A moment hierarchy for spins 1 on a polyhedron of 4 triangles and 9 quadrilaterals

All 13 sites have spin s = 1. H = Σ J Sᵢ·Sⱼ over 24 bonds:
J = 1 on the path 1–2–…–13, 1–4, 1–6, 2–7, 3–10, 3–12, 5–8, 5–12, 7–10, 8–13, 9–11, 9–13, 11–13
It has 1,594,323 states and 6 site symmetries. Enclose its ground-state energy E₀.

Bounds are rounded outwards (lower ones down, upper ones up). Gaps and percentages come from the printed bounds.

Luttinger–Tisza. As a matrix, J + diag(μ) ⪰ 0 for μ = 3 on {1,2,4,6}, 3.94 on {3,5,7}, 3.28 on {8,10,12} and 1.34 on {9,11,13}. Then H + ½Σ μSᵢ² is a sum of squares, and E₀ ≥ −½Σ μ s(s+1) = −½(4×3×2 + 3×3.94×2 + 3×3.28×2 + 3×1.34×2) ≥ −37.680. With s² instead, unentangled states have ⟨H⟩ ≥ −18.840.

Or split H into solvable pieces and their symmetry images, and add up the minima. S(A) sums the spins on the sites A:
  S₃·S(2,4,10,12) ≥ −1×(4 + 1) = −5; likewise S₅·S(4,6,8,12) and S₇·S(2,6,8,10)
  S₁·S(2,4,6) ≥ −1×(3 + 1) = −4
  0.5 S(8,9,13)² ≥ 0; likewise S(9,10,11)² and S(11,12,13)²
Subtract the squares' s(s+1) terms, 4.5×2 = 9. So E₀ ≥ −3×5 − 4 − 9 = −28. Luttinger–Tisza's optimum would make S₃·S(2,4,10,12) ≈ −7.9, below its minimum.

Singlets on 1–6, 3–12, 4–5, 7–10, 8–13, 9–11 give E₀ ≤ −6×2 = −12.

Matrix-product states of spin 0 keeping 10, 30 and 100 multiplets (1 s) certify E₀ ≤ −24.099, −24.142 and −24.142. From below, minimize ⟨H⟩ over moments that obey ⟨O†O⟩ ≥ 0 for O in a growing span of operators, and two commutator conditions that any ground state meets. Quadratics are Sᵢ·Sⱼ, Sᵢ×Sⱼ and the symmetric traceless tensors SᵢᵃSⱼᵇ (also with i = j). Gaps are relative to the best trial energy, −24.142:
  the identity and the 13 spins, which is Luttinger–Tisza with the best μ (20 moments, <0.1 s): E₀ ≥ −37.609, gap 56%
  + quadratics on the 24 bonds (206 moments, 0.1 s): E₀ ≥ −25.036, gap 3.7%
  + quadratics on 57 pairs within distance 2 (552 moments, 0.5 s): E₀ ≥ −24.660, gap 2.1%
  + quadratics on all 78 pairs (602 moments, 0.9 s): E₀ ≥ −24.619, gap 2.0%
  + ⟨[H, Sᵢ·Sⱼ×Sₖ]⟩ = 0 (602 moments, 0.5 s): E₀ ≥ −24.602, gap 1.9%
  + ⟨[O†, [H, O]]⟩ ≥ 0 (602 moments, 2 s): E₀ ≥ −24.532, gap 1.6%
  + Sᵢ(Sⱼ·Sₖ) and Sᵢ·Sⱼ×Sₖ on connected sites (3822 moments, 23 s): E₀ ≥ −24.244, gap 0.42%
So −1.8650 ≤ E₀/13 ≤ −1.8570. Entanglement gains at least −18.84 + 24.142 = 5.302, and the enclosure's width, 0.102, is 1.9% of that.

The quadratics gain 12.99 in reaching −24.619. That bound falls to −25.662 (8% of the gain lost) without Sᵢ·Sⱼ, falls to −29.691 (39% of the gain lost) without Sᵢ×Sⱼ and falls to −24.626 (under 1% of the gain lost) without the tensors.

Uncertified mean ⟨Sᵢ·Sⱼ⟩ in the last relaxation (trial state in brackets), for 36 of the 78 pairs:
  distance 1: −1.296 (−1.296) on 3 pairs like 1–2, −1.236 (−1.238) on 6 pairs like 2–3, −1.114 (−1.116) on 6 pairs like 3–10, −0.920 (−0.964) on 6 pairs like 8–9, −0.246 (−0.116) on 3 pairs like 9–11
  distance 2: 0.917 (0.921) on 3 pairs like 1–3, 0.951 (0.952) on 3 pairs like 2–4
  distance 3: −0.780 (−0.791) on 3 pairs like 1–8
  distance 4: 0.443 (0.499) on 3 pairs like 1–9
The pieces' gap of 16% arises as the trial state's unrounded correlations give S₃·S(2,4,10,12) ≈ −4.71 against −5, S₁·S(2,4,6) ≈ −3.89 against −4 and 0.5 S(8,9,13)² ≈ 0.96 against 0.

With ⟨H⟩ at most the trial energy, quadratics and commutators certify that in any ground state ⟨Sᵢ·Sⱼ⟩, averaged over the 3 pairs like 9–11, is in [−0.691, 0.19], which leaves its sign open. Likewise S(S+1) ≤ 2.1, so the total spin is at most 1.